³⁹Ar in the s1/2–d3/2–f7/2 shell model with pairing and quadrupole forces

³⁹Ar is modelled as four protons and seven neutrons outside an inert ²⁸Si core, in the finite basis of the orbits 1s1/2, 0d3/2 and 0f7/2 at ε = 0, 1.3 and 3.6 MeV. They interact only through isovector pairing of time-reversed states, with G = 0.6 MeV (so that a J = 0 pair in one orbit gains (j + ½)G), and the force −0.12 MeV·(r₁r₂/b²)² P₂(cos θ₁₂) between distinct nucleons, for oscillator orbitals of length b. Bound the ground-state energy E, the lowest of 275,931 levels.

Bounds are rounded outwards (lower ones down, upper ones up). Gaps come from the printed numbers, and each set of other percentages is rounded to sum to 100%, counting any unlisted rest.

Some diagonal elements of the interaction V, in MeV:
d3/2–d3/2, J = 0…3: −1.49, −0.06, 0.18, −0.06
d3/2–f7/2, J = 2…5: −0.27, 0.09, 0.23, −0.13 (T = 0) and −0.27, 0.09, 0.23, −0.13 (T = 1)
f7/2–f7/2, J = 0…7: −2.98, −0.47, −0.27, −0.03, 0.19, 0.30, 0.19, −0.27
Between J = 0 pairs in s1/2, d3/2, f7/2, V ≈ [−0.60, −1.19, −1.20; −1.19, −1.49, −1.70; −1.20, −1.70, −2.98].

Average over all determinants of protons (s1/2)² (d3/2)², neutrons (s1/2)² (d3/2)⁴ (f7/2)¹. Pair counts times means of the unrounded V, isospin 0 then 1, are 3·0 + 3·(−0.600) for s1/2–s1/2, 6·(−0.120) + 18·0.120 for s1/2–d3/2 and 5·(−0.059) + 10·(−0.102) for d3/2–d3/2, with a mean of 0 for the other 10 pairs. With Σε = 11.4, this centroid gives E ≤ 9.73.

H is the sum over 55 pairs of V + (ε₁ + ε₂)/10, whose lowest eigenvalues, with their (J, T), are at least −4.281 (0⁺, 1), −0.346 (1⁺, 0), −0.133 (0⁺, 1) and −0.017 (1⁺, 0). So E ≥ 55·(−4.281) ≥ −235.46. By Sasaki's bound one pair state holds at most (11 − 1)/2 = 5 pairs, so filling the multiplets gives E ≥ 15·(−4.281) + 15·(−0.346) + 15·(−0.133) + 10·(−0.017) ≥ −71.57.

Minimizing ⟨H⟩ over two-body density matrices that obey necessary conditions gives a lower bound. Coupled to good angular momentum, the matrix has 47 entries, with ⟨T²⟩ ≥ 15/4. D, Q and G require ⟨O†O⟩ ≥ 0 for O = aa, a†a† and a†a, and T1 and T2 require ⟨O†O + OO†⟩ ≥ 0 for a†a†a† and a†a†a, in blocks labelled by the rank, parity and isospin of O. Where a row's optimum clearly violates a block not yet imposed, one is named. The last row gives up isospin averaging, to fix exactly Z = 4 valence protons.
conditions | blocks, largest size | E ≥ | gap | violated eigenvalue | time
D | 18, 4 | −235.45 | 4374% | G(1⁺, 0): −4.3 | 20 ms
DQ | 36, 4 | −235.45 | 4374% | G(1⁺, 0): −4.3 | 30 ms
DG | 42, 5 | −3.76 | 146% | Q(1⁺, 0): −0.045 | 30 ms
DQG | 60, 5 | −3.73 | 146% | T1(1/2⁺, 1/2): −0.23 | 50 ms
+T1 | 93, 13 | −2.50 | 123% | T2(3/2⁺, 1/2): −0.16 | 0.1 s
+T2 | 132, 38 | 0.71 | 65% | – | 0.5 s
+sharp Z | 144, 76 | 1.34 | 53% | – | 5 s
From above, Hartree–Fock (0.2 s) gives 8.84 and diagonalization in the better parity sector (137,995 states, 7 s) gives 4.25. So 1.34 ≤ E ≤ 4.25 MeV, with the lower bound from the +sharp Z row, whose own certificate isn't printed. Gaps to that upper bound are shares of 5.48 MeV, the trial state's gain below the centroid.

In the trial state, the DQG certificate's squares make up its gap of 7.98 MeV (G 63%, D 36%, Q 1%). Of its 24 G blocks, these matter most. Listed, from unrounded values, are the lowest eigenvalue at the DQ optimum, the MeV lost if the block is dropped, its squares' value in the trial state, and the main transitions in its leading square.
block | eigenvalue | loss | value | transitions
(1⁺, 0) | −4.25 | 6.0 | 0.66 | 82% f7/2→f7/2, 9% d3/2→s1/2, 5% s1/2→d3/2
(3⁻, 0) | −3.67 | 2.1 | 0.51 | 60% f7/2→s1/2, 32% f7/2→d3/2, 6% s1/2→f7/2
(4⁻, 0) | −3.67 | 2.0 | 0.63 | 72% f7/2→s1/2, 14% s1/2→f7/2, 12% f7/2→d3/2
(3⁺, 0) | −3.89 | 1.7 | 0.59 | 98% f7/2→f7/2
(5⁻, 0) | −3.52 | 1.4 | 0.50 | 78% f7/2→d3/2, 22% d3/2→f7/2
(2⁻, 0) | −3.52 | 1.1 | 0.23 | 89% f7/2→d3/2, 11% d3/2→f7/2
(7⁺, 0) | −3.18 | 0.81 | 0.03 | 100% f7/2→f7/2
(2⁺, 0) | −4.07 | 0.76 | 0.15 | 70% d3/2→s1/2, 27% s1/2→d3/2

The orbits' occupations (uncertified), and the number of pairs in the fullest J = 0 isotriplet, with I the total spin:
optimum | s1/2 | d3/2 | f7/2 | pairs | ⟨I²⟩
DQ | 1.89 | 3.46 | 5.65 | 55.00 | −930.3
DQG | 2.57 | 3.70 | 4.72 | 4.02 | 0.0
+T1 | 2.90 | 3.57 | 4.53 | 3.96 | 0.0
+T2 | 3.26 | 4.39 | 3.35 | 3.61 | 1.2
Hartree–Fock | 3.95 | 6.05 | 1.00 | 2.92 | 18.9
diagonalization | 3.40 | 4.50 | 3.09 | 3.15 | 3.8

With ⟨H⟩ ≤ 4.25 added, the last rung proves that the lowest state has, on average, 1.38 to 4.00 nucleons in s1/2, 2.22 to 6.87 in d3/2 and 1.31 to 5.64 in f7/2.